Bounds on the charge gap of an acyclic C₁₂H₁₄ non-Kekulé diradical in the Hubbard model

The molecule is C₁₂H₁₄, with the SMILES [CH2]C(=C)C=CC=CC=C([CH2])C=C. Its 12 carbons, numbered in that order, have one π orbital each, and the 11 bonds are 1–2–3, 4–5–…–10, 11–12, 2–4 and 9–11. The Hamiltonian is H = −t Σ hᵢⱼ + U Σ nᵢ↑nᵢ↓, where hᵢⱼ = Σσ (c†ᵢσ cⱼσ + h.c.) hops along a bond. Here t = 1 and U = 4, so energies are in units of t.

E(N) is the lowest energy of this finite lattice model with N π electrons and any spin. We bound Δ = E(13) + E(11) − 2E(12), the model's ionization energy less its electron affinity.

Bounds are rounded outwards (lower ones down, upper ones up). Differences and percentages come from the printed numbers.

The Hückel levels are ±2.0264, ±1.8866, ±1.4689, ±0.9137, ±0.5847 and 0 (twice), so 12 free electrons leave an open shell, with two in the two orbitals at 0. The graph is bipartite, so particle–hole symmetry gives E(13) = E(11) + 4.

energy | N = 11 | N = 12 | N = 13 | second difference
free electrons | −13.7606 | −13.7606 | −13.7606 | 0.0000
least interaction energy | 0 | 0 | 4 | 4
best determinant found (upper bounds) | −5.952 | −5.124 | −1.952 | 2.344
Lanczos vector (upper bounds) | −7.458 | −6.259 | −3.458 | 1.602

The Lanczos vectors have spins 1/2, 1 and 1/2. To prove Δ > 0, lower bounds on E(11) and E(13) must add up to more than 2×(−6.259) = −12.518. For each N we minimize ⟨H⟩ over moments for which ⟨A†B⟩ is a positive semidefinite matrix and ⟨A†(Σnᵢ − N)⟩ = 0, averaging over the symmetry (1↔3), and verify the dual solution in interval arithmetic. For N = 11 and 13 every multiplet has a member with total Sᶻ = ½, so that is fixed too. Rung 0 draws A and B from 1, cᵢσ, nᵢ, nᵢ↑nᵢ↓, cᵢ↑cᵢ↓ and the spins Sᵢ, and each later rung adds a family, all together with adjoints, spin-rotated images and i ↔ j.

rung | added | most moments | seconds | E(11) ≥ | E(12) ≥ | E(13) ≥ | Δ ≥ | Δ ≤
0 | – | 758 | 1.7 | −13.761 | −13.761 | −9.761 | −11.004 | 16.606
1 | nᵢ↓cᵢ↑ on the 12 atoms | 1092 | 2.2 | −8.719 | −7.370 | −4.719 | −0.920 | 3.824
2 | Sᶻᵢcⱼ↑ + S⁻ᵢcⱼ↓ on the 11 bonds | 2197 | 15 | −8.078 | −6.744 | −4.078 | 0.362 | 2.572
3 | Sᶻᵢcₖ↑ + S⁻ᵢcₖ↓ on the 12 pairs i, k two bonds apart | 4134 | 68 | −7.868 | −6.502 | −3.867 | 0.783 | 2.088

Rung 2 is the first to prove Δ > 0. By the last, 12 electrons are favoured over both 11 and 13 for every chemical potential between −6.259 + 7.868 = 1.609 and −3.867 + 6.259 = 2.392. Rung 3 shows that the determinants' 2.344 is too high. The last brackets on the three energies are 0.410, 0.243 and 0.409 wide, which makes that on Δ 1.305 wide, or 81% of the trial states' |Δ|.

Rung 2 gives these bounds when it is told less about the sector.

rung 2 with | E(11) ≥ | E(12) ≥ | E(13) ≥ | Δ ≥ | Δ ≤
no condition on Sᶻ | −8.113 | −6.744 | −4.113 | 0.292 | 2.572
only ⟨Σnᵢ⟩ = N | −8.113 | −6.744 | −4.113 | 0.292 | 2.572

These are some of the last rung's uncertified moments, with the symmetry-averaged trial states' in brackets.

moment | N = 11 | N = 12 | N = 13
⟨n₁⟩ | 0.941 (0.967) | 1.000 (1.000) | 1.058 (1.033)
⟨n₂⟩ | 0.913 (0.946) | 1.000 (1.000) | 1.087 (1.054)
⟨n₄⟩ | 0.896 (0.863) | 1.000 (1.000) | 1.104 (1.137)
⟨n₅⟩ | 0.902 (0.894) | 1.000 (1.000) | 1.098 (1.106)
⟨n₆⟩ | 0.889 (0.827) | 1.000 (1.000) | 1.111 (1.173)
⟨n₇⟩ | 0.898 (0.885) | 1.000 (1.000) | 1.102 (1.115)
⟨n₈⟩ | 0.888 (0.847) | 1.000 (1.000) | 1.113 (1.153)
Σ⟨nᵢ↑nᵢ↓⟩ | 0.801 (0.904) | 1.067 (1.075) | 1.801 (1.904)

For other values of U rung 2 gives:

U | E(11) | E(12) | E(13) | Δ ≥ | trial Δ | Δ ≤
1 | [−11.686, −11.576] | [−11.332, −11.203] | [−10.686, −10.576] | 0.034 | 0.254 | 0.512
2 | [−10.130, −9.841] | [−9.399, −9.125] | [−8.130, −7.841] | −0.010 | 0.568 | 1.116
8 | [−6.060, −5.175] | [−4.075, −3.589] | [1.940, 2.825] | 3.058 | 4.828 | 5.800
16 | [−4.611, −3.672] | [−2.178, −1.872] | [11.389, 12.328] | 10.522 | 12.400 | 13.012